Conditions for an energy difference from 2-RDM bounds: 8 electrons in 6 orbitals of nitrosamine

Nitrosamine (H₂N₂O, SMILES NN=O, with its heavy atoms numbered from the left). Bond lengths in Å: N1–N2 1.31; N2–O 1.22. We keep 8 electrons in 6 atom-centred combinations of RHF/6-31G* orbitals, and freeze the other 16. They are 1 = sp(N1→N2), 2 = sp(N2→N1), 3 = sp(O), 4 = p(N2), 5 = p(O), 6 = p(N1).

H = Σ h_pq E_pq + ½ Σ (pq|rs)(E_pq E_rs − δ_qr E_ps), where E_pq = a_p†a_q + b_p†b_q, and a and b annihilate up and down electrons. Our bounds are for this finite model, defined by these rounded integrals, with h_pq = h_qp, (pq|rs) = (qp|rs) = (rs|pq) and all others zero. Repulsion integrals under 2 were replaced by their mean field. All energies are in millihartree.
h11 = −3682, h22 = −3764, h33 = −3967, h44 = −3408, h55 = −3600, h66 = −3149, h12 = −622, h13 = −5, h23 = 54, h45 = −109, h46 = −114, h56 = −25
(11|11) = 935, (11|22) = 584, (11|33) = 250, (11|44) = 439, (11|55) = 274, (11|66) = 688, (22|22) = 977, (22|33) = 331, (22|44) = 743, (22|55) = 376, (22|66) = 429, (33|33) = 866, (33|44) = 335, (33|55) = 744, (33|66) = 216, (44|44) = 759, (44|55) = 389, (44|66) = 355, (55|55) = 799, (55|66) = 236, (66|66) = 681
(12|12) = 18, (13|13) = 2, (14|14) = 3, (16|16) = 71, (23|23) = 4, (24|24) = 73, (25|25) = 2, (26|26) = 4, (34|34) = 2, (35|35) = 125, (45|45) = 6, (46|46) = 5
(11|12) = 31, (11|13) = −13, (11|23) = −5, (11|45) = −7, (11|46) = 2, (11|56) = 9, (22|12) = 26, (22|13) = −8, (22|23) = −5, (22|45) = −17, (22|56) = 3, (33|12) = −7, (33|13) = 8, (33|23) = 3, (33|45) = −18, (33|46) = −5, (33|56) = 6, (44|13) = −6, (44|45) = −10, (44|46) = −12, (55|12) = −6, (55|13) = 5, (55|23) = −3, (55|45) = −8, (55|46) = −6, (55|56) = 5, (66|12) = 6, (66|13) = −8, (66|23) = −4, (66|45) = −4, (66|46) = −4, (66|56) = 8
(12|23) = −2, (12|46) = 6, (13|23) = −2, (14|16) = 7, (14|24) = 3, (14|26) = 3, (14|35) = 2, (15|16) = 2, (15|35) = 2, (16|24) = 19, (16|25) = −2, (16|26) = 5, (16|35) = 3, (16|36) = −2, (24|25) = −6, (24|26) = 9, (24|34) = −4, (24|35) = 5, (25|35) = −4, (26|35) = 2, (34|35) = −10

Let Δ be the energy of the lowest triplet with 8 electrons less that of the lowest singlet with 8, which is a spin gap within these orbitals. The difference of two lower bounds only estimates Δ. A rigorous window takes each lower bound against the other state's upper bound, so its width is the sum of the two gaps. Which conditions narrow it? The variational 2-RDM (two-electron reduced density matrix) lower bound, or bootstrap, is a semidefinite program. Its unknowns are the one- and two-body moments (expectation values), and it minimizes ⟨H⟩ under conditions that the true state meets. The moments that it finds, the minimizer, need not be those of any state. They can be taken real, and averaged over spin rotations and the changes of orbitals' signs that leave H unchanged. For an open shell, averaging over rotations makes the program smaller but the bound weaker. We start with the sum rules ⟨N⟩ = 8, ⟨E_pq N⟩ = 8⟨E_pq⟩ and ⟨S²⟩ = 0 for the singlet, or ⟨N⟩ = 8, ⟨E_pq N⟩ = 8⟨E_pq⟩ and ⟨S²⟩ = 2 for the triplet, and with ⟨O†O⟩ ≥ 0 for every O that removes two electrons (the P condition), adds two (Q) or moves one (G). At each step we try further conditions, going on to larger ones, up to a limit, if none gains much. We shortlist them by their results, and from that list keep for both states the cheapest that narrows the window at least three quarters as much as the best. Where a cost differs between the states we give the larger.

For orbital 1, say, α1 = a1†a1, β1 = b1†b1, α1′ = 1 − α1, n1 = E11, q1 = n1 − 1, S1 is its spin, and s1 projects on single occupation. Numbers are computed in floating point unless they are called proved. Proved bounds are rounded outwards. Unproved energies and gains can be off by 1 in their last digit, as we round them so that they add up. Working uses the printed numbers, an expectation value given without working uses the unrounded moments, and a 0 may be a small number rounded.

The upper bounds come from trial states. Their main configurations are given as the number of electrons in each orbital, with their weights rounded down.
With 8 electrons, the lowest singlet eigenvector is at −18334.618, with 112112 25.7%, 112022 13.6%, 202112 9.6%, 022112 9.3%, 112121 8.4%, 112211 6.1%.
With 8 electrons, the lowest triplet eigenvector is at −18130.432, with 112112 30.6%, 112211 17.5%, 202211 12.4%, 202112 11.8%, 022112 10.7%, 112121 7.0%.
They put Δ at 204.186.

Step 1. P, Q and G leave gaps of 1.415 and 5.668. So the difference of the two lower bounds has an error of −4.253, and the window on Δ has width 7.083.

We look at the singlet. We show a few of the moments, rounded, in units of 10⁻⁵. We mostly pick ones that differ a lot from the trial state's, or that a test below depends on.
moment | meaning | trial state | minimizer
S1·S4 | spin correlation of sp(N1→N2) and p(N2) | −1218 | −1753
S1·S5 | spin correlation of sp(N1→N2) and p(O) | 586 | 1207
S2·S5 | spin correlation of sp(N2→N1) and p(O) | −623 | −1275
S4·S5 | spin correlation of p(N2) and p(O) | −33657 | −33795
S4·S6 | spin correlation of p(N2) and p(N1) | −11543 | −11779
E16² | a pair from p(N1) to sp(N1→N2) | −1356 | −1869
E42² | a pair from sp(N2→N1) to p(N2) | −839 | −1056
Against the trial state, the minimizer changes the terms of H that move no electrons by −3.00. Among the others, it saves most on moving a pair from p(N1) to sp(N1→N2) (−0.36), then a pair from sp(N2→N1) to p(N2) (−0.16).

To find the numbered tests, we scan thousands of simple inequalities at the minimizer, and pick a few that it breaks, favouring short ones with a large estimated gain.

Erdahl's T2 condition is ⟨O†O + OO†⟩ ≥ 0 for any sum O of products of a creator followed by two annihilators. The three-body terms cancel.
(1) This tests the amplitude for moving an electron from p(N1) to p(O) with the T2 operators u = b6†a4a5, v = b5†a4a5 and w = b4†a5a6, writing (u,v) for ⟨u†v + vu†⟩.
(u,u) = ⟨α4α5β6′ + α4′α5′β6⟩ = ⟨1 − α4 − α5 − β6′ + α4α5 + α4β6′ + α5β6′⟩ = 581
(v,v) = ⟨α4α5β5′ + α4′α5′β5⟩ = ⟨β5 + α4α5 − α4β5 − α5β5⟩ = 5832
(w,w) = ⟨β4′α5α6 + β4α5′α6′⟩ = ⟨α5 − β4α5 + β4α6′ − α5α6′⟩ = 23715
(u,v) = ⟨b5†b6 − b5†b6α4 − b5†b6α5⟩ = 1895
(u,w) = ⟨a4†b4†b6a6⟩ = 3601
(v,w) = ⟨a4†b4†b5a6⟩ = 11412
For O = 16u − 7v + w, (O,O) = 256(581) + 49(5832) + 23715 − 224(1895) + 32(3601) − 14(11412) = −10797, which is impossible. The trial state gives 5553.

We look at the triplet. The unit is now 10⁻⁴.
moment | meaning | trial state | minimizer
S1·S2 | spin correlation of sp(N1→N2) and sp(N2→N1) | −4137 | −4229
S1·S5 | spin correlation of sp(N1→N2) and p(O) | −43 | −2
S1·S6 | spin correlation of sp(N1→N2) and p(N1) | 59 | 160
S2·S4 | spin correlation of sp(N2→N1) and p(N2) | 118 | 269
E54 | an electron from p(N2) to p(O) | 2086 | 2190
Against the trial state, the minimizer changes the terms of H that move no electrons by −9.14. Among the others, it saves most on moving an electron from p(N2) to p(O) (−3.72).

(2) X = α1 + α2 + β5 − β1 − β2 takes integer values, so X(X − 1) ≥ 0.
⟨½X(X − 1)⟩ = ⟨β1 + β2 − α1β1 + α1α2 − β1α2 − α1β2 + β1β2 + α1β5 − β1β5 − α2β2 + α2β5 − β2β5⟩ = 5639 + 4380 − 2811 + 19 − 2839 − 2839 + 19 + 3229 − 3228 − 1550 + 2444 − 2497 = −34, which is impossible. The trial state gives 21.3. Mixing in 34/55.3 ≈ 61% of the trial state would repair it, so alone it can close at most that much of the gap.

(3) This tests the amplitude for moving an electron from p(N2) to p(O) with the T2 operators u = a4†a1a2, v = a5†a1a2 and w = b4†a1b2.
(u,u) = ⟨α1α2α4′ + α1′α2′α4⟩ = ⟨α4 + α1α2 − α1α4 − α2α4⟩ = 6651 + 19 − 3807 − 2869 = −6, which is already impossible
(v,v) = ⟨α1α2α5′ + α1′α2′α5⟩ = ⟨α5 + α1α2 − α1α5 − α2α5⟩ = 5690 + 19 − 3228 − 2497 = −16, which is already impossible
(w,w) = ⟨α1β2β4′ + α1′β2′β4⟩ = ⟨β4 + α1β2 − α1β4 − β2β4⟩ = 6651 + 2839 − 3963 − 2869 = 2658
(u,v) = ⟨a5†a4 − a5†a4α1 − a5†a4α2⟩ = 1095 − 691 − 390 = 14
(u,w) = ⟨a2†b4†b2a4⟩ = −179
(v,w) = ⟨a5†b2†b4a2⟩ = 56
For O = 12u − 12v + w, (O,O) = 144(−6) + 144(−16) + 2658 − 288(14) + 24(−179) − 24(56) = −10182, which is impossible. The trial state gives 3311. So alone it can close at most 10182/13493 ≈ 75% of the gap.

T1 is like T2, but for products of three annihilators. Braces limit O to some orbitals. Three sets in braces give the orbitals for each of O's three factors. Doublet or quartet limits O to that spin. We can ask that a few orbitals have a positive reduced density matrix, with only the electron numbers and spins that the other orbitals can complete. Its higher moments are new unknowns, shared with any other condition on those orbitals.
A condition's cost is its number of Lagrange multipliers: one for an equation or inequality, and r(r + 1)/2 for each spin block with r rows, which makes 2034 for P, Q and G. Its gain is the rise in the bound when we add it and solve again.
To search for good orbitals for a type of condition, we estimate the gains of many choices for one state, solve with up to three of the most promising, and list the best for that state. Other candidates may just take the orbitals of a numbered test. In all we solve with 17 conditions, and list 10.
condition | cost | singlet's gain | triplet's gain | error | width
(2) alone | 1 | 0.000 | 0.283 | −3.970 | 6.800
(3) alone | 1 | 0.000 | 0.980 | −3.273 | 6.103
T1 on {4,5,6} | 37 | 0.048 | 0.362 | −3.939 | 6.673
T2 on {1,2} | 39 | 0.000 | 0.000 | −4.253 | 7.083
density matrix of {1,2,5} | 91 | 0.138 | 1.190 | −3.201 | 5.755
density matrix of {1,2,4} | 91 | 0.346 | 1.452 | −3.147 | 5.285
T2 on {4,5,6}†{5}{4,6} | 99 | 0.052 | 0.000 | −4.305 | 7.031
(1) for every choice of orbitals | 120 | 0.035 | 0.000 | −4.288 | 7.048
quartet T1 | 210 | 0.000 | 0.113 | −4.140 | 6.970
T1 on {1,2,4,5} | 220 | 0.000 | 1.923 | −2.330 | 5.160
We keep the density matrix of {1,2,4}, and the gaps become 1.069 and 4.216.

Step 2. The triplet has the larger gap.
moment | meaning | trial state | minimizer
S1·S5 | spin correlation of sp(N1→N2) and p(O) | −43 | 12
S1·S6 | spin correlation of sp(N1→N2) and p(N1) | 59 | 140
S2·S5 | spin correlation of sp(N2→N1) and p(O) | 45 | 84
S2·S6 | spin correlation of sp(N2→N1) and p(N1) | −60 | −134
E54 | an electron from p(N2) to p(O) | 2086 | 2163

The negative eigenvalues of the whole T1 matrix, over spin orbitals, add up to −479 in those units, with most weight on products of the orbitals 125 (27%), 126 (8%), 124 (7%) and 144 (6%). Those of T2 add up to −1429, led by 5†12 (9%), 2†25 (5%), 1†15 (5%) and 2†12 (5%).

(4) This tests the spins and occupations of sp(N1→N2), sp(N2→N1) and p(O) with the T2 operators u = a5†a1a2, v = b5†a1b2 and w = b5†b1a2.
(u,u) = ⟨α1α2α5′ + α1′α2′α5⟩ = ⟨α5 + α1α2 − α1α5 − α2α5⟩ = 5678 + 18 − 3228 − 2491 = −23, which is already impossible
(v,v) = ⟨α1β2β5′ + α1′β2′β5⟩ = ⟨β5 + α1β2 − α1β5 − β2β5⟩ = 5678 + 2813 − 3221 − 2491 = 2779
(w,w) = ⟨β1α2β5′ + β1′α2′β5⟩ = ⟨β5 + β1α2 − β1β5 − α2β5⟩ = 5678 + 2813 − 3228 − 2435 = 2828
(u,v) = ⟨a2†b5†b2a5⟩ = −56
(u,w) = ⟨a1†b5†b1a5⟩ = −8
(v,w) = ⟨−a1†b2†b1a2⟩ = −2794
For O = 2u + v + w, (O,O) = 4(−23) + 2779 + 2828 + 4(−56) + 4(−8) + 2(−2794) = −329, which is impossible. The trial state gives 45.

(5) X = α1 + α2 − α3′ − α5 takes integer values, so X(X − 1) ≥ 0.
⟨½X(X − 1)⟩ = ⟨α3′ + α5 + α1α2 − α1α3′ − α1α5 − α2α3′ − α2α5 + α3′α5⟩ = 13 + 5678 + 18 − 13 − 3228 − 13 − 2491 + 8 = −28, which is impossible. The trial state gives 3.9.

We solve with 14 conditions, and list 6.
condition | cost | singlet's gain | triplet's gain | error | width
(5) alone | 1 | 0.000 | 1.015 | −2.132 | 4.270
T1 on {1,2,5} | 37 | 0.000 | 1.106 | −2.041 | 4.179
T2 on {1,2} | 39 | 0.000 | 0.000 | −3.147 | 5.285
quartet T1 on {1,2,3,4,6} | 55 | 0.000 | 0.098 | −3.049 | 5.187
(4) for every choice of orbitals | 60 | 0.000 | 1.371 | −1.776 | 3.914
density matrix of {1,2,5} | 91 | 0.000 | 1.509 | −1.638 | 3.776
We keep (4) for every choice of orbitals, and the gaps become 1.069 and 2.845.

Step 3. The triplet has the larger gap.
moment | meaning | trial state | minimizer
S1·S4 | spin correlation of sp(N1→N2) and p(N2) | −121 | −179
S1·S6 | spin correlation of sp(N1→N2) and p(N1) | 59 | 146
S2·S6 | spin correlation of sp(N2→N1) and p(N1) | −60 | −126
E54 | an electron from p(N2) to p(O) | 2086 | 2153
E61² | a pair from sp(N1→N2) to p(N1) | −69 | −169

T2′ extends T2 by letting each of its two squares add its own single annihilators, on any of the same orbitals, to O.
We solve with 24 conditions, and list 9.
condition | cost | singlet's gain | triplet's gain | error | width
T2 on {1,2} | 39 | 0.000 | 0.000 | −1.776 | 3.914
quartet T1 on {1,2,3,4,5} | 55 | 0.000 | 0.001 | −1.775 | 3.913
density matrix of {2,4,5} | 91 | 0.102 | 0.055 | −1.823 | 3.757
density matrix of {1,4,6} | 91 | 0.217 | 0.619 | −1.374 | 3.078
T2 on {4,5,6}†{2}{1,2,3} | 141 | 0.017 | 0.731 | −1.062 | 3.166
T1 on {1,2,4,6} | 220 | 0.001 | 0.320 | −1.457 | 3.593
T2 on {4,5,6}†{1,2}{1,2,3} | 345 | 0.023 | 0.846 | −0.953 | 3.045
density matrix of {1,2,4,6} | 507 | 0.599 | 1.576 | −0.799 | 1.739
T2′ on {1,2,6} | 606 | 0.000 | 0.210 | −1.566 | 3.704
We keep the density matrix of {1,2,4,6}, and the gaps become 0.470 and 1.269.

Step 4. The triplet has the larger gap. The unit is now 10⁻⁵.
moment | meaning | trial state | minimizer
q5 | excess electrons in p(O) | 13018 | 13328
q1q5 | excess electrons in sp(N1→N2) times excess electrons in p(O) | 2697 | 2617
S1·S4 | spin correlation of sp(N1→N2) and p(N2) | −1206 | −1502
S2·S5 | spin correlation of sp(N2→N1) and p(O) | 447 | 719
E54 | an electron from p(N2) to p(O) | 20856 | 21262

(6) X = α1 + α2 + β5 − α3′ − 1 takes integer values, so X(X − 1) ≥ 0.
⟨½X(X − 1)⟩ = ⟨1 − α1 − α2 + 2 α3′ − β5 + α1α2 − α1α3′ + α1β5 − α2α3′ + α2β5 − α3′β5⟩ = 100000 − 56478 − 43677 + 2(166) − 56664 + 203 − 161 + 32412 − 160 + 24297 − 117 = −13, which is impossible. The trial state gives 39. So alone it can close at most 13/52 ≈ 25% of the gap.

(7) X = q4 + q5, the electrons in p(N2) and p(O) less 2, takes integer values, so X² ≥ X.
⟨X⟩ = ⟨q4 + q5⟩ = 33553 + 13328 = 46881
⟨X²⟩ = ⟨2 − s4 − s5 + 2 q4q5⟩ = 200000 − 66352 − 86650 + 2(−74) = 46850
⟨½X(X − 1)⟩ = ½(46850) − ½(46881) = −15.5, which is impossible. The trial state gives 18.7.

We solve with 10 conditions, and list 6.
condition | cost | singlet's gain | triplet's gain | error | width
(6) alone | 1 | 0.000 | 0.014 | −0.785 | 1.725
T2 on {5}†{1}{2,3} | 13 | 0.000 | 0.248 | −0.551 | 1.491
(7) for every choice of orbitals | 15 | 0.000 | 0.007 | −0.792 | 1.732
T1 on {4,5,6} | 37 | 0.000 | 0.029 | −0.770 | 1.710
quartet T1 | 210 | 0.000 | 0.019 | −0.780 | 1.720
density matrix of {2,4,5,6} | 507 | 0.336 | 0.713 | −0.422 | 0.690
We keep the density matrix of {2,4,5,6}, and the gaps become 0.134 and 0.556.

For comparison, P, Q and G would leave 0.591 and 1.224 with all of T1 at a cost of 2695, or 0.057 and 0.288 with all of T2′ at a cost of 30201.

For the member of the multiplet with Sz = S, which S₊ annihilates, instead of the average over rotations, P, Q and G alone would cost 5772 and leave an energy gap of 0.297 for the triplet.

For the conditions that we kept, the Lagrange multipliers write H as a constant plus terms with nonnegative expectation values (a sum-of-squares certificate, too long to print). Rounding them and the trial states, checking in exact arithmetic and rounding the result outwards proves −18334.753 ≤ E(singlet) ≤ −18334.617 and −18130.989 ≤ E(triplet) ≤ −18130.432.
So 203.628 ≤ Δ ≤ 204.321.